Certified bond orders and spin correlations of an acyclic C₁₂H₁₄ non-Kekulé diradical in the Hubbard model

The molecule is C₁₂H₁₄, with the SMILES [CH2]C(=C)C(C=C)=C(C=C)C([CH2])=C. Its 12 carbons, numbered in that order, have one π orbital each, and the 11 bonds are 1–2–3, 4–5–6, 7–8–9, 10–11, 2–4, 4–7, 7–10 and 10–12. The Hamiltonian is H = −t Σ hᵢⱼ + U Σ nᵢ↑nᵢ↓, where hᵢⱼ = Σσ (c†ᵢσ cⱼσ + h.c.) hops along a bond. Here t = 1 and U = 6, so energies are in units of t.

Consider the lowest state of this finite lattice model with 12 π electrons and total spin S = Sᶻ = 0, or the equal mixture if there are several. We bound its expectation values of 11 local operators X, such as h₅₆, n₁↑n₁↓ and S₅·S₆. A bond's order is ⟨hᵢⱼ⟩/2.

Bounds are rounded outwards (lower ones down, upper ones up). Ratios and percentages come from the printed numbers.

The Hückel levels are ±2.268, ±1.714, ±1.216, ±1.141, ±0.371 and 0 (twice), so 12 free electrons leave an open shell, with two in the two orbitals at 0. A Lanczos vector of spin 0 over 853,776 determinants shows that the lowest singlet has ⟨H⟩ ≤ −4.5336, against −3.5384 for the best determinant found, a correlation energy of 0.9952. So that singlet's ⟨X⟩ lies between the least and greatest values over all moments that obey its ceiling on ⟨H⟩, make ⟨A†B⟩ a positive semidefinite matrix, and have ⟨A†Z⟩ = 0 for Z = Σnᵢ − 12 and the total Sᶻ and S⁺. They are also invariant under spin rotations, particle–hole conjugation and the eight permutations of the atoms that preserve H. A and B run over 1, cᵢσ, nᵢ, nᵢ↑nᵢ↓, cᵢ↑cᵢ↓ and the spins Sᵢ and the families below, together with adjoints, spin-rotated images and i ↔ j.

level | added | moments | ⟨H⟩ ≥ | room under the ceiling | room/correlation energy | seconds for all X
1 | nᵢ↓cᵢ↑ on the 12 atoms | 160 | −5.7153 | 1.1817 | 119% | 1.9
2 | Sᶻᵢcⱼ↑ + S⁻ᵢcⱼ↓ on the 11 bonds; Sᶻᵢcₖ↑ + S⁻ᵢcₖ↓ on the 14 pairs i, k two bonds apart | 498 | −4.6944 | 0.1608 | 16% | 4.8
3 | c†ᵢσ cⱼσ′ and cᵢσ cⱼσ′ on the 11 bonds; nᵢcⱼ↑ on the 11 bonds; Sᶻᵢ(nⱼ↓ − ½)cⱼ↑ + S⁻ᵢ(nⱼ↑ − ½)cⱼ↓ on the 11 bonds; three-site density matrices, ρ ⪰ 0 on the 14 connected triples | 1199 | −4.5963 | 0.0627 | 6.3% | 39
4 | stationarity conditions, ⟨[H, A†B]⟩ = 0, true of any eigenstate, for A and B of the form cᵢ↑ or nᵢ↓cᵢ↑ | 1225 | −4.5949 | 0.0613 | 6.2% | 41

Each end of each interval on ⟨X⟩ has its own verified certificate.

X | level 1 | level 2 | level 3 | level 4 | symmetry-averaged trial state
h₁₂ | [0.23, 1.33] | [0.54, 0.99] | [0.633, 0.915] | [0.697, 0.820] | 0.787
h₂₄ | [−0.20, 1.51] | [0.27, 1.01] | [0.359, 0.825] | [0.405, 0.761] | 0.552
h₄₅ | [−0.16, 1.61] | [0.27, 1.06] | [0.372, 0.884] | [0.420, 0.806] | 0.572
h₄₇ | [−0.58, 1.77] | [0.31, 1.32] | [0.511, 1.161] | [0.590, 1.045] | 0.836
h₅₆ | [−0.06, 1.76] | [0.57, 1.35] | [0.729, 1.228] | [0.816, 1.089] | 1.017
h₅₆ − h₂₄ | [−1.04, 1.50] | [−0.19, 0.87] | [0.057, 0.736] | [0.175, 0.620] | 0.465
n₁↑n₁↓ | [0.001, 0.095] | [0.015, 0.056] | [0.0207, 0.0457] | [0.0281, 0.0351] | 0.0319
n₂↑n₂↓ | [0.012, 0.211] | [0.043, 0.116] | [0.0545, 0.1002] | [0.0707, 0.0830] | 0.0752
S₁·S₃ | [−0.75, 0.75] | [−0.21, 0.24] | [0.056, 0.230] | [0.061, 0.223] | 0.219
S₂·S₄ | [−0.73, 0.73] | [−0.44, 0.01] | [−0.352, −0.067] | [−0.346, −0.070] | −0.188
S₅·S₆ | [−0.75, 0.75] | [−0.69, −0.29] | [−0.660, −0.417] | [−0.651, −0.425] | −0.590

Level 3 proves that bond 5–6 has a higher order than 2–4 and that the spins on atoms 1 and 3 are ferromagnetically correlated. Subtracting level 4's intervals of h₅₆ and h₂₄ would give [0.055, 0.684], 1.41 times as wide as bounding the difference itself. Stationarity narrows the intervals by 3% for S₂·S₄ up to 73% for n₂↑n₂↓.

A worse trial state raises the ceiling. At level 3 the interval for h₂₄ then grows like this:

ceiling raised by | room | interval | width/√room
0 | 0.0627 | [0.359, 0.825] | 1.9
0.06 | 0.1227 | [0.274, 0.921] | 1.8
0.2 | 0.2627 | [0.144, 1.074] | 1.8
0.9 | 0.9627 | [−0.189, 1.483] | 1.7

From the first row to the third, the width goes as the room to the power 0.48, near the ½ expected if the least energy at fixed ⟨X⟩ is quadratic in ⟨X⟩.